Bazley's bounds for a two-electron quantum dot

Two electrons in ℝ² have H = ½(p₁² + p₂² + r₁² + r₂²) + V in oscillator units, with V = 0.8/r at distance r. In effective atomic units that is ω = 25/16. E is the second level with relative angular momentum 1 (a triplet) and an unexcited centre of mass.

Bounds are rounded outwards (lower ones down, upper ones up). Gaps and other percentages come from the printed numbers.

Write the state as f(r) times the free r exp(−r²/4). On f, H = 3 + K + V, and means ⟨…⟩ have the weight r³ exp(−r²/2). Here Krᵏ = k rᵏ − k(k + 2) rᵏ⁻², so Kr² = −8 + 2r² and Kr⁴ = −24r² + 4r⁴. ⟨Krᵏ⟩ = 0 and ⟨r⟩ = μ = (3/2)√(π/2) ≈ 1.879971 give ⟨r⁻¹⟩ = (1/3)μ, ⟨r²⟩ = 4, ⟨r³⟩ = 5μ, ⟨r⁴⟩ = 24, ⟨r⁵⟩ = 35μ, ⟨r⁶⟩ = 192, ⟨r⁷⟩ = 315μ, ⟨r⁸⟩ = 1920 and ⟨r⁹⟩ = 3465μ.

K has eigenfunctions f₀ = 1, f₁ = 1 − (1/4)r² and f₂ = 1 − (1/2)r² + (1/24)r⁴, at 0, 2 and 4, and ⟨f₁²⟩ = ⟨1 − (1/2)r² + (1/16)r⁴⟩ = 1 − 2 + 3/2 = 1/2 and ⟨f₂²⟩ = ⟨1 − r² + (1/3)r⁴ − (1/24)r⁶ + (1/576)r⁸⟩ = 1 − 4 + 8 − 8 + 10/3 = 1/3. If P projects on the first n, Schwarz's inequality gives Bazley's V ≥ P(PV⁻¹P)⁻¹P. K plus this smaller operator is an n × n matrix with all other levels untouched, so its levels are lower bounds. V⁻¹ = r/0.8 needs
⟨f₀|r|f₀⟩ = ⟨r⟩ = μ
⟨f₀|r|f₁⟩ = ⟨r − (1/4)r³⟩ = μ − (5/4)μ = −(1/4)μ
⟨f₁|r|f₁⟩ = ⟨r − (1/2)r³ + (1/16)r⁵⟩ = μ − (5/2)μ + (35/16)μ = (11/16)μ
⟨f₀|r|f₂⟩ = ⟨r − (1/2)r³ + (1/24)r⁵⟩ = μ − (5/2)μ + (35/24)μ = −(1/24)μ
⟨f₁|r|f₂⟩ = ⟨r − (3/4)r³ + (1/6)r⁵ − (1/96)r⁷⟩ = μ − (15/4)μ + (35/6)μ − (105/32)μ = −(19/96)μ
⟨f₂|r|f₂⟩ = ⟨r − r³ + (1/3)r⁵ − (1/24)r⁷ + (1/576)r⁹⟩ = μ − 5μ + (35/3)μ − (105/8)μ + (385/64)μ = (107/192)μ.
Normalized, V⁻¹ ≈ [[2.350, −0.8308, −0.1696], [−0.8308, 3.231, −1.139], [−0.1696, −1.139, 3.929]], which is inverted before rounding.
For n = 2, inverting and adding K gives [[0.4681, 0.1204], [0.1204, 2.3404]], with second eigenvalue 1.40425 + √(0.93615² + 0.1204²) ≈ 2.348 < 4, so E − 3 ≥ 2.348.
For n = 3, inverting and adding K gives [[0.482, 0.146, 0.063], [0.146, 2.389, 0.119], [0.063, 0.119, 4.292]], with second eigenvalue 2.392 < 6, so E − 3 ≥ 2.392.

From above, ⟨1/r − (1/4)r⟩ = (1/3)μ − (1/4)μ = (1/12)μ and ⟨1/r − (1/2)r + (1/16)r³⟩ = (1/3)μ − (1/2)μ + (5/16)μ = (7/48)μ give the Ritz matrix [[0.501, 0.177], [0.177, 2.439]], with second eigenvalue 1.47 + √(0.969² + 0.177²) ≈ 2.455. Here are the bounds on E − 3, with gaps relative to V's shift of this level, about 0.428.
n | lower | upper | gap
2 | 2.348 | 2.455 | 25%
3 | 2.392 | 2.435 | 10%
4 | 2.406 | 2.431 | 5.8%
8 | 2.4214 | 2.4289 | 1.8%
16 | 2.4260 | 2.4286 | 0.61%
32 | 2.42759 | 2.42843 | 0.20%
The last step divides the gap by 0.61/0.20 ≈ 3.1 ≈ 2^1.6, and 96% of the rest is the lower bound's, measured from the middle of the final enclosure. Even functions miss the cusp f′(0)/f(0) = 4/15. Inner projections and Rayleigh–Ritz on 8 powers of r, odd ones included (30 ms), give 2.42839826113 ≤ E − 3 ≤ 2.42839826156. Altogether 5.42839826113 ≤ E ≤ 5.42839826156.